H at the focus of a paraboloid, m = 2: a lower bound from the local energy, built term by term

An electron moves at distance r from a nucleus of charge 1 fixed at the origin. A hard wall confines it to r − z ≤ 30. E is the lowest level with angular momentum 2 about the z axis. In atomic units
  H = −∇²/2 + V, with V = −1/r.
A large variational calculation gives E ≈ −0.0549787 (computed), and the continuum for this symmetry starts at 0. The task is to prove a lower bound without a basis set.

The configurations are |z| ≤ r with r − z ≤ 30. The lowest state is unique and has no nodes beyond those that its symmetry forces, so it is χ times a function of r and z, where χ = (x + iy)². As ∇²χ = 0, ∇²(χf) = χΔf, where Δf = ∇²f + 2∇χ·∇f/χ. Then
  |∇r|² = 1, |∇z|² = 1, ∇r·∇z = z/r, Δr = 6/r, Δz = 0.

The local energy of φ = χ exp(−S) is
  W = Hφ/φ = V + ΔS/2 − |∇S|²/2.
For any state ψ of this form, integration by parts gives ⟨ψ|H − W|ψ⟩ = ∫|∇ψ − ψ∇φ/φ|²/2 ≥ 0, so E ≥ inf W (Barta's inequality). Here S must be finite inside the region. It may have cusps, but no kink across a surface, which would add a delta function to W. W is concave in the coefficients of S, so optimizing them is a convex problem with one constraint for each configuration, and only a few constraints are active. Adding a multiple of f to S changes W at the rate Δf/2 − ∇S·∇f. It can raise the best bound by at most its coefficient times the sum of these rates, weighted by the active constraints' Lagrange multipliers. Limits are for ε → 0⁺. Where W diverges, the constraint is that its leading coefficient is not negative, and the rates are those of that coefficient. The rates use the printed coefficients. Multipliers and optimized values are only computed. The multipliers add up to 1, apart from those where W diverges, and negligible ones are left out. “Proved” means that W ≥ the bound, with its denominators cleared, was verified rigorously for all configurations by Bernstein subdivision. Proved bounds are rounded down, and the gaps and their percentages come from the bounds and E as printed.

Start with S = αr + βz + γ ln(30 − r + z), for which
  W = (3α − 1)/r − 3γ/(r(30 − r + z)) − γ/(30 − r + z)² + γz/(r(30 − r + z)²) − (α − γ/(30 − r + z))²/2 − (β + γ/(30 − r + z))²/2 − z(α − γ/(30 − r + z))(β + γ/(30 − r + z))/r.
With γ = 0, β = 0 and α = 0.3334, E ≥ −0.05558 is proved, which leaves a gap of 0.00060 to the computed E.
At the optimum, the active constraints are:
  (1) r = 10, z = 10 (along +z): W = −α²/2 − αβ − β²/2 + 3α/10 − γ/100 − 1/10, multiplier 0.35
  (2) r = 15, z = 5 (at 71° to +z): multiplier 0.23
  (3) r = 10, z = −10 (along −z): multiplier 0.23
  (4) r = 5, z = −5 (along −z): multiplier 0.19
Constraint (1) lies on r = ℓ, z = ℓ for some ℓ, where
  W = (30α − γ − 10)/(10ℓ) − (α + β)²/2.

Each new term comes from a scan of simple ones, with constants sized from the variational wave function. Every candidate in turn is added, with all the coefficients roughly optimized, and one is picked by how much of the gap it closes, with a penalty for a long Δf. The other candidates shown are sampled afterwards, favouring those that gain, but leaving out any that beat it or nearly tie. Pairs of the candidates shown are tried too, though some may be skipped. A pair is kept only if it looks clearly better than those tried that include the term picked and have no tiny coefficient. The search also tries dropping a term that it added earlier, or changing any constant in it. These tries are reported only when they are adopted.

Round 1. About 50 candidates are tried for a term δf, including these:
  f = (r − z)², Δf = 16 − 16z/r.
  f = 1/(30 + r − z), Δf = −6/(r(30 + r − z)²) + 4/(30 + r − z)³ − 4z/(r(30 + r − z)³).
  f = r², Δf = 14. It makes ε²W → −2δ² at r = 1/ε, z = 1/ε, so δ = 0.
  f = r² − z², Δf = 12. It makes εW → −40δ² at r = 1/ε + 5, z = 1/ε − 5, so δ = 0.
  f = rz, Δf = 8z/r. It makes ε²W → −2δ² at r = 1/ε, z = 1/ε, so δ = 0.
The rates are left out, because not all their weighted sums are reliable.
With all the coefficients optimized again:
  f | best δ | bound
  (r − z)² | −0.00041 | −0.05532
  1/(30 + r − z) | −11 | −0.05547
Keep (r − z)², so that S = αr + βz + γ ln(30 − r + z) + δ(r − z)².
With δ = −0.0004, γ = −0.48, β = 0.0132 and α = 0.31943, E ≥ −0.05533 is proved, which leaves a gap of 0.00035.
At the optimum, the active constraints are:
  (1) r = 13.4, z = 6.4 (at 61° to +z): multiplier 0.65
  (2) r = 3.6, z = −3.6 (along −z): multiplier 0.19
  (3) r = 13, z = −9 (at 134° to +z): multiplier 0.11
  (4) r = 17, z = −5 (at 107° to +z): multiplier 0.05
Constraint (2) lies on r = ℓ, z = −ℓ for some ℓ, where
  W = (3α − 1)/ℓ + 16δ − 3γ/(2ℓ(15 − ℓ)) − γ/(2(15 − ℓ)²) − (α − β + 8δℓ − γ/(15 − ℓ))²/2.

Round 2. About 50 candidates are tried for a term ηf, including these:
  f = (r − z)⁴, Δf = 48(r − z)³/r.
  f = 1/(10 + r − z), Δf = −6/(r(10 + r − z)²) + 4/(10 + r − z)³ − 4z/(r(10 + r − z)³).
  f = r²/(10 + r), Δf = 14/(10 + r) − 10r/(10 + r)² + 2r²/(10 + r)³.
  f = (r − z)³, Δf = 30r + 30z²/r − 60z.
  f = 1/(3 + r + z), Δf = −6/(r(3 + r + z)²) + 4/(3 + r + z)³ + 4z/(r(3 + r + z)³).
  f = 1/(10 + r + z), Δf = −6/(r(10 + r + z)²) + 4/(10 + r + z)³ + 4z/(r(10 + r + z)³).
With all the coefficients optimized again:
  f | rates at (1), (2), (3), (4) | weighted sum | best η | bound
  (r − z)⁴ | 370, 1500, −8500, −6500 | −730 | −0.00000048 | −0.05500
  1/(10 + r − z) | 0.000047, 0.00025, 0.00052, 0.00040 | 0.00016 | 0.61 | −0.05524
  r²/(10 + r) | −0.082, 0.27, −0.11, −0.16 | −0.022 | no gain (meaning under about 1% of what is left to gain)
  (r − z)³ | 29, 110, −400, −310 | −20 | −0.000014 | −0.05509
  1/(3 + r + z) | 0.00076, −0.093, −0.00083, 0.00068 | −0.017 | no gain
  1/(10 + r + z) | 0.00041, −0.0083, −0.00043, 0.00025 | −0.0013 | no gain
Keep (r − z)⁴, so that S = αr + βz + γ ln(30 − r + z) + δ(r − z)² + η(r − z)⁴.
With η = −0.00000048, δ = −0.00061, γ = −1, β = 0.03076 and α = 0.30091, E ≥ −0.055003 is proved, which leaves a gap of 0.000024.
At the optimum, the active constraints are:
  (1) r = 23, z = 17 (at 42° to +z): multiplier 0.49
  (2) r = 4.4, z = −1.8 (at 114° to +z): multiplier 0.31
  (3) r = 9, z = −9 (along −z): multiplier 0.2
  (4) r = 15, z = 2ε − 15 (at the wall, along −z): ε²W → −γ²/2 − γ/2, multiplier 0.00081

Round 3. About 45 candidates are tried for a term ζf, including these:
  f = z²/(50 + r²), Δf = 2/(50 + r²) − 22z²/(50 + r²)² + 8r²z²/(50 + r²)³.
  f = 1/(10 + r − z).
  f = z³/(3 + r)³, Δf = 6z/(3 + r)³ − 36z³/(r(3 + r)⁴) + 12z³/(3 + r)⁵.
With all the coefficients optimized again:
  f | rates at (1), (2), (3), (4) | weighted sum | best ζ | bound
  z²/(50 + r²) | −0.0058, 0.0025, −0.052, 0 | −0.012 | no gain
  1/(10 + r − z) | −0.000038, −0.00012, 0.00070, 0 | 0.000084 | 0.20 | −0.0549836
  z³/(3 + r)³ | −0.0044, −0.0055, 0.050, 0 | 0.0061 | no gain
Keep 1/(10 + r − z), so that S = αr + βz + γ ln(30 − r + z) + δ(r − z)² + η(r − z)⁴ + ζ/(10 + r − z).
With ζ = 0.2, η = −0.0000004603, δ = −0.0006456, γ = −1, β = 0.029613 and α = 0.302, E ≥ −0.0549838 is proved, which leaves a gap of 0.0000051.

In all, S = 0.302r + 0.029613z − ln(30 − r + z) − 0.0006456(r − z)² − 0.0000004603(r − z)⁴ + 0.2/(10 + r − z)
gives E ≥ −0.0549838. The gap is 0.85% of the first one, and 0.0093% of the binding energy. Optimized, all the terms give −0.0549836, and leaving out one that was added earlier would give:
  without (r − z)²: −0.05531
  without (r − z)⁴: −0.05524